Completing the square for a Hulthén potential with exponential terms

(a) A particle in three dimensions has H = −∇² + V with V = −4/(e^r − 1) − 10e^(−r) (ħ²/2m = 1). E₀ is its lowest energy. Bound E₀ from below by factorizing H, and from above by a trial state.
(b) As in (a), with V = −16/(e^r − 1) − 10e^(−r).

Bounds are rounded outwards (lower ones down, upper ones up). Gaps, and the percentages by which bounds miss, come from the rounded numbers as printed.

(a) The ground state has no node, so work among s states. On u = rψ, with u(0) = 0, H acts as −u″ + Vu. Put z = 1 − e^(−r) ∈ (0, 1), so that z′ = 1 − z and V = −4/z − 6 + 10z.

For real W(r), integrating ‖u′ + Wu‖² by parts gives H = A†A + U, with A = d/dr + W and U = V + W′ − W² (it is enough to treat u that vanish near r = 0). As A†A ≥ 0, E₀ ≥ inf U, and a number lies under U if the difference can be written with no negative term.

With W = a/z, U = −(a² + a)/z² + (a − 4)/z − 6 + 10z, and inf U is largest near a = −0.446. For W = −1/(2z),
  W′ = 1/(2z²) − 1/(2z) and W² = 1/(4z²)
  U = 1/(4z²) − 9/(2z) − 6 + 10z
  z²(U + 126/5) = 1/4 − 9z/2 + 96z²/5 + 10z³ = (z − 1/10)²(5 + 10z) + (81/5)(z − 1/9)² ≥ 0
so E₀ ≥ −126/5 = −25.2.

With W = a/z + b, U = −(a² + a)/z² + (−2ab + a − 4)/z − b² − 6 + 10z, and inf U is largest near a = −1.00 and b = 3.04. For W = 3 − 1/z,
  W′ = 1/z² − 1/z and W² = 1/z² − 6/z + 9
  U = 1/z − 15 + 10z
  z(U + 35/4) = 1 − 25z/4 + 10z² = 10(z − 5/16)² + 3/128 ≥ 0
so E₀ ≥ −35/4 = −8.75.

With W = a/z + b + kz, U = −(a² + a)/z² + (−2ab + a − 4)/z − 2ak − b² + k − 6 + (−2bk − k + 10)z − k²z², and inf U is largest near a = −1.00, b = 2.57 and k = 1.24. For W = −1/z + 51/20 + 5z/4,
  W′ = 1/z² − 1/z + 5/4 − 5z/4 and W² = 1/z² − 51/(10z) + 1601/400 + 51z/8 + 25z²/16
  U = 1/(10z) − 3501/400 + 19z/8 − 25z²/16
  z(U + 393/50) = 1/10 − 357z/400 + 19z²/8 − 25z³/16 = (z − 1/4)²(51/32 − 25z/16) + 1/2560 + 13z/6400 ≥ 0
so E₀ ≥ −393/50 = −7.86.

Upper bound. The mean energy of any trial state is at least E₀. The state u = z e^(−ar) has ⟨zⁿ⁺¹⟩/⟨zⁿ⟩ = (n + 3)/(2a + n + 3), and kinetic energy a(a + 1). So ⟨H⟩ = a(a + 1) − 4(a + 1) − 6 + 30/(2a + 3), which has a minimum near a = 2.08, and a = 2 gives E₀ ≤ 6 − 12 − 6 + 30/7 = −54/7 < −7.7142.

A more flexible state does better. Take u = (1 + 4z/3)φ with φ = z e^(−31r/12), so that u′/φ = 1/z − 11/12 − 55z/9. Averaging over the normalized φ², ⟨zⁿ⁺¹⟩/⟨zⁿ⟩ = 6(n + 3)/(6n + 49), so ⟨1/z²⟩ = 1591/72, ⟨1/z⟩ = 43/12, ⟨z⟩ = 18/49, ⟨z²⟩ = 432/2695 and ⟨z³⟩ = 2592/32879. Then
  norm = ⟨1 + 8z/3 + 16z²/9⟩ = 1 + 48/49 + 768/2695 = 6103/2695
  kinetic = ⟨1/z² − 11/(6z) − 1639/144 + 605z/54 + 3025z²/81⟩ = 1591/72 − 473/72 − 1639/144 + 605/147 + 880/147 = 33511/2352
  potential = ⟨−4/z − 50/3 − 118z/9 + 16z² + 160z³/9⟩ = −43/3 − 50/3 − 236/49 + 6912/2695 + 46080/32879 = −106857/3355
and E₀ ≤ (33511/2352 − 106857/3355)/(6103/2695) < −7.7728.

So −7.8600 ≤ E₀ ≤ −7.7728, a gap of 1.1% of the binding energy. Numerically (uncertified) E₀ ≈ −7.77439. On the same scale the lower bounds −25.2000, −8.7500 and −7.8600 miss it by 224%, 13% and 1.1%, and the upper bounds −7.7142 and −7.7728 by 0.77% and 0.020%. In the numerical state, and for the last W, ⟨A†A⟩ makes up under 1% of E₀ + 393/50 and ⟨U + 393/50⟩ the rest.

(b) Put z = 1 − e^(−r) ∈ (0, 1), so that z′ = 1 − z and V = −16/z + 6 + 10z.

With W = a/z + b, U = −(a² + a)/z² + (−2ab + a − 16)/z + 6 − b² + 10z, and inf U is largest near a = −1.00 and b = 8.57. For W = 43/5 − 1/z,
  W′ = 1/z² − 1/z and W² = 1/z² − 86/(5z) + 1849/25
  U = 1/(5z) − 1699/25 + 10z
  z(U + 1629/25) = 1/5 − 14z/5 + 10z² = 10(z − 7/50)² + 1/250 ≥ 0
so E₀ ≥ −1629/25 = −65.16.

Upper bound. The state u = z e^(−ar) has ⟨zⁿ⁺¹⟩/⟨zⁿ⟩ = (n + 3)/(2a + n + 3), and kinetic energy a(a + 1). So ⟨H⟩ = a(a + 1) − 16(a + 1) + 6 + 30/(2a + 3), which has a minimum near a = 7.59, and a = 38/5 gives E₀ ≤ 1634/25 − 688/5 + 6 + 150/91 < −64.5916.

So −65.1600 ≤ E₀ ≤ −64.5916, a gap of 0.88% of the binding energy. Numerically (uncertified) E₀ ≈ −64.59388. On the same scale the lower bound misses it by 0.88%, and the upper by 0.0035%. In the numerical state, ⟨A†A⟩ makes up under 1% of E₀ + 1629/25 and ⟨U + 1629/25⟩ the rest.